Gap of a frustration-free condensate with 4 modes

N bosons with annihilators a, b, c, d have the Hamiltonian H/N, where H = B₁†B₁ + B₂†B₂ + B₃†B₃ + B₄†B₄ + B₅†B₅ + B₆†B₆ + B₇†B₇ and
B₁ = 2a² − ad
B₂ = 2ac − ad
B₃ = 4ac − b²
B₄ = ad − 2c²
B₅ = 2ad − d²
B₆ = 2bc − bd
B₇ = 4c² − d²
Bound the least nonzero level Δ as N → ∞.

All bounds are rounded outwards (lower ones down, upper ones up). The percentage width comes from the printed bounds.

H is a sum of positive terms hᵢⱼ, one for each pair of particles. On monomials in the creation operators it acts by differentiation, and is an integer matrix. Two particles: H = [[8,0,−2,0,0,0], [0,20,−2,−8,0,0], [−4,−2,7,0,−4,−4], [0,−4,0,2,0,0], [0,0,−2,0,40,−8], [0,0,−2,0,−8,4]] on a²,ac,ad,b²,c²,d²; H = [[4,−2], [−2,1]] on bc,bd; and H = 0 on any other pair. So a pair term has norm at most 41.837.

Upper bounds. A condensate φ on which every B vanishes has zero energy. Move one boson to an eigenvector of the weighted sum of ∇B∇Bᵀ/|φ|². That state is an eigenstate of H/N up to an error of order 1/√N, so each nonzero eigenvalue x is at least Δ. For example, by amplitudes a:b:c:d,
1:2:1:2 has [[40,−16,8,−8], [−16,16,−16,0], [8,−16,116,−46], [−8,0,−46,27]]/10, x(50x³ − 995x² + 4512x − 4672) = 0, so Δ ≤ 1.487.

Lower bounds. H² sums products of pair terms that coincide (≥ 0), share one particle (T) or are disjoint (R ≥ 0). If T + tR ≥ κH for n particles and some fixed t, averaging over the n-subsets of N particles gives T + tR(n − 3)/(N − 3) ≥ κH(N − 2)/(n − 2). For large N the left side is at most H², so Δ ≥ κ/(n − 2). For n = 3, κ is the least generalized eigenvalue away from the zero mode. On the classes of connected states on which H acts:
the 13 states connected to a³: κ = −12.47
a²b,abc,abd,b³,bc²,bcd,bd²: H = [[8,0,−2,0,0,0,0], [0,24,−4,−24,0,0,0], [−4,−4,8,0,−4,0,−4], [0,−4,0,6,0,0,0], [0,0,−2,0,48,−2,−8], [0,0,0,0,−4,5,−4], [0,0,−2,0,−8,−2,6]], T = [[0,4,−2,0,0,0,0], [8,232,−64,−192,8,0,8], [−4,−64,22,48,−36,16,−12], [0,−32,8,24,0,0,0], [0,4,−18,0,672,−80,−72], [0,0,16,0,−160,16,8], [0,4,−6,0,−72,4,18]], 35κ⁶ − 844κ⁵ + 3772κ⁴ + 15603κ³ − 28004κ² − 40096κ + 6144 = 0, κ = −3.041
That proves nothing.

Lower bounds on Δ as n grows. Knabe's version uses only the n-particle gap ε and the pair term's norm, and the other columns are κ/(n − 2):
n | largest matrix | gap ε of H ≥ | Knabe (ε − 41.837)/(n − 2) | t = 0 | t = 1 | t = 100 | seconds
3 | 13 | 0.6735 | none | fails (≈ −12) | fails (≈ −12) | fails (≈ −12) | 0.02
4 | 22 | 2.103 | none | fails (≈ −7.8) | fails (≈ −6.1) | fails (≈ −2.4) | 0.03
5 | 34 | 4.033 | none | fails (≈ −5.8) | fails (≈ −3.7) | 1.20 | 0.04
7 | 70 | 7.494 | none | fails (≈ −3.5) | fails (≈ −1.3) | 1.406 | 0.05
10 | 161 | 12.09 | none | fails (≈ −1.8) | fails (≈ −0.091) | 1.444 | 0.1
15 | 444 | 19.6 | none | fails (≈ −0.63) | 0.577 | 1.462 | 1

So 1.462 ≤ Δ ≤ 1.487, a width of 1.7% of the upper bound. A worst state (uncertified) at n = 15, t = 100 has mean composition 10:40:10:40%, against 10:40:10:40% for the best condensate above.